A particle in an octomino

A · · · ·
B · C D E
F G H · ·

A to H are unit squares. Bound the lowest eigenvalue λ of the continuum −∇² in the lettered region, with ψ = 0 on its walls. Is the five-point finite-difference eigenvalue a bound here?

Bounds are rounded outwards (lower ones down, upper ones up). Gaps and percentages come from the printed bounds.

Enlarging the region lowers λ, so the enclosing 5×3 box gives λ ≥ π²(1/25 + 1/9) ≥ 1.491. Rounding it into a disc of the same area 8 also lowers it (Faber–Krahn), so λ ≥ 2.4048²π/8 ≥ 2.271. Along a wall-to-wall chord of length ℓ, the kinetic energy is at least π²/ℓ² per unit probability. Summed over the axis-parallel chords through a point, 1/ℓ² is 1/9 + 1/9 = 2/9 in F; 1/9 + 1/4 = 13/36 in C and H; 1/9 + 1 = 10/9 in A, B, D, E and G. So λ ≥ 2π²/9 ≥ 2.193.

The inscribed 1×3 rectangle ABF gives λ ≤ 10π²/9 ≤ 10.97. A better trial state mixes the normalized ground states of four rectangles, each extended by zero: u₁ on ABF (1×3, level 10.97), u₂ on CDE (3×1, level 10.97), u₃ on FGH (3×1, level 10.97) and u₄ on CH (1×2, level 12.34). Where they overlap, (∫uᵢuⱼ, ∫∇uᵢ·∇uⱼ) is (0.128, 0.282) for u₁u₃; (0.214, 0.767) for u₂u₄ and u₃u₄. These are rounded to the safe side, and ψ = 6u₁ + 6u₂ + 10u₃ + 7u₄ has ∫ψ² ≥ 284.296 and ∫|∇ψ|² ≤ 2697.148, so λ ≤ 9.488.

Hersch's method gives each shared edge its own number p, and adds p∫ψ² over that edge to the energy on one side and −p∫ψ² on the other, which changes nothing in total. Each square then separates into intervals with these Robin coefficients at their ends (∞ at walls), and λ is at least the lowest square's level. The table gives each interval's two coefficients and its ground state, with rounded constants and coordinates measured within the square, and adds up the exact levels, each rounded down.

square | x ends: ground state | y ends: ground state | level ≥
A | (∞, ∞): sin(πx) | (−1.7, ∞): sinh(1.55(1−y)) | 9.86 − 2.42 = 7.44
B | (∞, ∞): sin(πx) | (−1.6, 1.7): sinh(1.60(1−y) + 1.7) | 9.86 − 2.55 = 7.31
C | (∞, 1.6): sin(2.20x) | (0, ∞): cos(πy/2) | 4.83 + 2.46 = 7.29
D | (−1.6, 1.7): sinh(1.60(1−x) + 1.7) | (∞, ∞): sin(πy) | −2.55 + 9.86 = 7.31
E | (−1.7, ∞): sinh(1.55(1−x)) | (∞, ∞): sin(πy) | −2.42 + 9.86 = 7.44
F | (∞, 0): sin(πx/2) | (∞, 1.6): sin(2.20y) | 2.46 + 4.83 = 7.29
G | (0, −1.5): cosh(1.62x) | (∞, ∞): sin(πy) | −2.64 + 9.86 = 7.22
H | (1.5, ∞): sin(2.17(1−x)) | (∞, 0): sin(πy/2) | 4.72 + 2.46 = 7.18

Hence λ ≥ 7.18, set by H. Subdividing tightens this. Each row below uses the optimal p on its grid for the lower bound, and Rayleigh–Ritz with piecewise biquadratic functions for the upper one. Graded parts grow as 1:3:5:… from both ends.

parts per side | numbers p | functions | lower | upper | gap/upper | time
1 | 7 | 15 | 7.26 | 8.72 | 17% | 5 ms
2 equal | 46 | 93 | 7.76 | 8.58 | 9.6% | 10 ms
4 equal | 220 | 441 | 8.13 | 8.50 | 4.4% | 20 ms
8 equal | 952 | 1905 | 8.31 | 8.48 | 2.0% | 70 ms
8 graded | 952 | 1905 | 8.378 | 8.462 | 0.99% | 70 ms
16 graded | 3952 | 7905 | 8.435 | 8.459 | 0.28% | 0.3 s

The certificate's 7.18 closes 79% of the gap between Faber–Krahn's 2.271 and the upper bound 8.459.

On a box, the five-point Laplacian always underestimates λ. On this region it gives, in floating point:

spacing | inner points | eigenvalue | verdict
1/2 | 15 | 8.154 | too low
1/3 | 46 | 8.522 | too high
1/4 | 93 | 8.583 | too high
1/6 | 235 | 8.578 | too high
1/8 | 441 | 8.556 | too high
1/12 | 1045 | 8.526 | too high
1/16 | 1905 | 8.508 | too high
1/24 | 4393 | 8.490 | too high

It errs on both sides, so it is no bound of either kind.